The monomer–dimer gas on a two-dimensional net with coordination 4 and 6

The infinite net has sites A, B and C in each cell (r₁,r₂). The bonds are A–A(0,1), A–B(−1,−1), A–B(−1,1), A–C, A–C(0,−1), B–B(0,1), B–C, B–C(0,−1) and their translates, where a bare letter means cell 0. Dimers cover bonds, no two sharing a site, with activity z = 2. Bound the pressure p = lim (ln Z)/N per site.

Bounds are rounded outwards (lower ones down, upper ones up). Gaps and percentages come from the printed numbers.

By Heilmann–Lieb the matching polynomial's roots are real, with squares x ≤ 4(6 − 1) = 20. So p is the mean of g(x) = ½ ln(1 + 2x), whose derivatives alternate in sign. By Godsil, ⟨xᵏ⟩ counts closed walks of length 2k on the tree of self-avoiding paths.

From A or B, the paths of 1, 2, … steps number 6, 26, 110, 452, 1824, and the closed walks of 2, 4, … steps 6, 6² + 4×5 + 2×3 = 62, 6³ + 2×6×26 + 4×5² + 2×3² + 110 = 756, then 10004 and 138912.
From C, the paths of 1, 2, … steps number 4, 20, 88, 372, 1480, and the closed walks of 2, 4, … steps 4, 4² + 4×5 = 36, 4³ + 2×4×20 + 4×5² + 88 = 412, then 5272 and 71832.
With two rings of 3 bonds per cell, the mean first departs from that on the tree of all non-reversing paths at k = 3: 1936/3 − 6×2/3 = 1924/3.

For k = 0, 1, …, the moments mₖ = ⟨xᵏ⟩ begin 1, 16/3, 160/3, 1924/3, 25280/3, 116552, 4998772/3, 24373128. The means of (20 − x)xᵏ begin 44/3, 160/3, 1276/3, 4400, 155944/3, 1994348/3.

A Gauss, Radau or Lobatto rule replaces the spectrum by a few weighted nodes with the same moments up to order K, fixing none, one or both ends of x's range as nodes. The others are the roots of a polynomial that is orthogonal under the weight which vanishes at those ends. The rule integrates a Hermite interpolant of g, whose remainder has one sign, so rules with a node at 0 give lower bounds and the others upper bounds.
K = 1: Lobatto gives (11/15) g(0) + (4/15) g(20), so p ≥ 0.495.
   Gauss gives g(16/3), so p ≤ 1.229.
K = 2: Radau gives (7/15) g(0) + (8/15) g(10), so p ≥ 0.811.
   Radau gives (121/135) g(40/11) + (14/135) g(20) ≈ 0.947 + 0.193, so p ≤ 1.140.
K = 3: Lobatto gives 0.3990 g(0) + 0.5561 g(319/40) + (108/2405) g(20) ≈ 0 + 0.787 + 0.083, so p ≥ 0.870.
   Gauss, from the roots of 56x² − 803x + 1296, gives 0.672712 g(1.85354) + 0.32729 g(12.486) ≈ 0.52104 + 0.53299, so p ≤ 1.055.
K = 4: Radau, from the roots of 324x² − 6040x + 21439, gives 0.30345 g(0) + 0.47563 g(4.7700) + 0.22092 g(13.872) ≈ 0 + 0.560 + 0.371, so p ≥ 0.931.
   Radau, from the roots of 1909x² − 23540x + 30239, gives 0.60788 g(1.4567) + 0.3720 g(10.87) + 0.02014 g(20) ≈ 0.4147 + 0.5811 + 0.0374, so p ≤ 1.034.
K = 5: Lobatto, from the roots of 30239x² − 506740x + 1546534, gives 0.2754 g(0) + 0.4541 g(4.013) + 0.26172 g(12.745) + 0.008772 g(20) ≈ 0 + 0.4995 + 0.4288 + 0.0163, so p ≥ 0.944.
   Gauss, from the roots of 19517x³ − 443600x² + 2435202x − 1845980, gives 0.48717 g(0.8996) + 0.35028 g(7.174) + 0.16255 g(14.66) ≈ 0.2507 + 0.4783 + 0.2773, so p ≤ 1.007.
K = 6: Radau, from the roots of 461495x³ − 12414452x² + 93471390x − 171038147, gives 0.2260 g(0) + 0.3849 g(2.702) + 0.2628 g(9.060) + 0.1263 g(15.14) ≈ 0 + 0.357 + 0.388 + 0.217, so p ≥ 0.962.
   Radau, from the roots of 709835x³ − 14873427x² + 73027130x − 47174317, gives 0.4515 g(0.7591) + 0.34948 g(6.3021) + 0.1953 g(13.89) + 0.003759 g(20) ≈ 0.2085 + 0.4561 + 0.3281 + 0.0070, so p ≤ 1.000.

Gaps are relative to the last row's midpoint, p ≈ 0.980, and K = 9 is skipped.
K | p ≥ | p ≤ | gap/p
6 | 0.962 | 1.000 | 3.9%
7 | 0.966 | 0.991 | 2.6%
8 | 0.973 | 0.988 | 1.5%
10 | 0.9772 | 0.9833 | 0.62%
11 | 0.9778 | 0.9819 | 0.42%
These rules and 11 exact moments took 0.8 s. The Mayer series begins 16/3 − 160/3 + 7696/9 − 50560/3 ≈ −16046, with growing terms. Over a range of z, K = 8 gives:
z | p ≥ | p ≤
1/2 | 0.52603 | 0.52672
1 | 0.7351 | 0.7392
2 | 0.973 | 0.988
4 | 1.231 | 1.269
8 | 1.501 | 1.575
20 | 1.868 | 2.005

The covered share of the sites is ρ = ⟨zx/(1 + zx)⟩. Its derivatives in x alternate too, and the rules without the top node are Padé approximants. These are the first few.
ρ ≤ 16z/(3 + 16z) ≤ 0.9143
ρ ≥ 16z/(3 + 30z) ≥ 0.5079
ρ ≤ (896z + 3888z²)/(168 + 2409z + 3888z²) ≤ 0.8445
ρ ≥ (5184z + 44800z²)/(972 + 18120z + 64317z²) ≥ 0.6437
ρ ≤ (312272z + 3974880z² + 5537940z³)/(58551 + 1330800z + 7305606z² + 5537940z³) ≤ 0.7978
K = 11 gives 0.733 ≤ ρ ≤ 0.750. The Bethe approximation, which ignores rings, gives p ≈ 0.9833, and that lies 0.14% of p above the upper bound.